Quantum energy of scalar vibrations on the hyperhoneycomb lattice at T = 1/2

The infinite hyperhoneycomb lattice has sites A, B, C and D in each cell (r₁,r₂,r₃). The bonds are A–B, A–B(0,−1,0), A–D(0,0,−1), B–C, C–D, C–D(−1,0,0) and their translates, where a bare letter means cell 0. Each site has one displacement u, with mass 4 on A and 1 on B, C, D. Bonds have energy ½κ(u − u′)², with κ = 1 on every bond. With ħ and Boltzmann's constant 1, bound W, the excess of the quantum over the classical mean energy per mode.

Bounds are rounded outwards (lower ones down, upper ones up), and the gaps between them come from the printed numbers.

W is the mean of g = T(y coth y − 1), y = √x, over the eigenvalues x = ω² of D, the matrix of force constants with each row divided by the mass of its site. As a sum of 2Tx/(x + ν²) over Matsubara frequencies ν, g(x) has derivatives of alternating sign. The absolute entries of D map the site weights (1, 4, 7, 6) to (17/4, 21, 37, 33), at most 11/2 times as much, so x ≤ 11/2.

Site A has three springs to mass 1, so Dᵢᵢ = 3/4 and (D²)ᵢᵢ = (3/4)² + 3×1/4 = 21/16.
Site B has two springs to mass 4 and one spring to mass 1, so Dᵢᵢ = 3 and (D²)ᵢᵢ = 3² + 2×1/4 + 1 = 21/2.
Site C has three springs to mass 1, so Dᵢᵢ = 3 and (D²)ᵢᵢ = 3² + 3×1 = 12.
Site D has one spring to mass 4 and two springs to mass 1, so Dᵢᵢ = 3 and (D²)ᵢᵢ = 3² + 1/4 + 2×1 = 45/4.

For k = 0, 1, …, the moments mₖ = ⟨xᵏ⟩ begin 1, 39/16, 561/64, 9207/256, 161313/1024, 2944359/4096, 55279473/16384. The means of (11/2 − x)xᵏ begin 49/16, 297/64, 3135/256, 41241/1024, 604527/4096, 9496425/16384.

A Gauss, Radau or Lobatto rule replaces the spectrum by a few weighted nodes with the same moments up to order K, fixing none, one or both ends of x's range as nodes. The others are the roots of a polynomial that is orthogonal under the weight which vanishes at those ends. The rule integrates a Hermite interpolant of g, whose remainder has one sign, so rules with a node at 0 give lower bounds and the others upper bounds.
K = 1: Lobatto gives (49/88) g(0) + (39/88) g(11/2), so W ≥ 0.307.
   Gauss gives g(39/16), so W ≤ 0.353.
K = 2: Radau gives (241/748) g(0) + (507/748) g(187/52), so W ≥ 0.3334.
   Radau gives 0.7686 g(297/196) + (723/3124) g(11/2) ≈ 0.1770 + 0.1607, so W ≤ 0.3377.
K = 3: Lobatto gives (991/4180) g(0) + 0.61464 g(95/36) + (168/1133) g(11/2) ≈ 0 + 0.232232 + 0.102956, so W ≥ 0.33518.
   Gauss, from the roots of 964x² − 4983x + 3696, gives 0.54358 g(0.89758) + 0.4564176 g(4.271506) ≈ 0.076834 + 0.258808, so W ≤ 0.33565.
K = 4: Radau, from the roots of 308x² − 1955x + 2486, gives (841/4972) g(0) + 0.485901 g(1.75915) + 0.3449522 g(4.588251) ≈ 0 + 0.1281356 + 0.2073006, so W ≥ 0.335436.
   Radau, from the roots of 43604x² − 181619x + 100848, gives 0.442496 g(0.659785) + 0.4616099 g(3.505406) + 0.095894 g(11/2) ≈ 0.0466446 + 0.2222565 + 0.0665830, so W ≤ 0.335485.
K = 5: Lobatto, from the roots of 134464x² − 697972x + 674903, gives 0.1278 g(0) + 0.4141481 g(1.285112) + 0.384996 g(3.90566) + 0.07302 g(11/2) ≈ 0 + 0.0819291 + 0.2028298 + 0.0507007, so W ≥ 0.335459.
   Gauss, from the roots of 215296x³ − 1745172x² + 3694771x − 1451568, gives 0.36568 g(0.50645) + 0.391606 g(2.73889) + 0.242715 g(4.86058) ≈ 0.029872 + 0.152808 + 0.152785, so W ≤ 0.335465.

Gaps are relative to the last row's midpoint, W ≈ 0.335.
K | W ≥ | W ≤ | gap/W
6 | 0.33546271 | 0.33546323 | 0.00016%
7 | 0.335462917 | 0.335462975 | 1.7×10⁻⁵%
These rules and 16 exact moments took 0.1 s. The Wigner–Kirkwood series begins 13/32 − 187/1920 + 341/8960 − 53771/3225600 ≈ 0.3302. At K = 6, knowing only x ≤ 11 gives W ≤ 0.33546370, and having no ceiling W ≤ 0.33546475, which multiply the gap by 1.9 and 3.9.

Taking diagonal elements on B alone, with moments 1, 3, 21/2, 315/8, 4977/32, 82179/128, …, bounds its kinetic energy per coordinate: 0.456671061 ≤ ⟨p²/2m⟩ ≤ 0.456671081, where classically it is 1/4.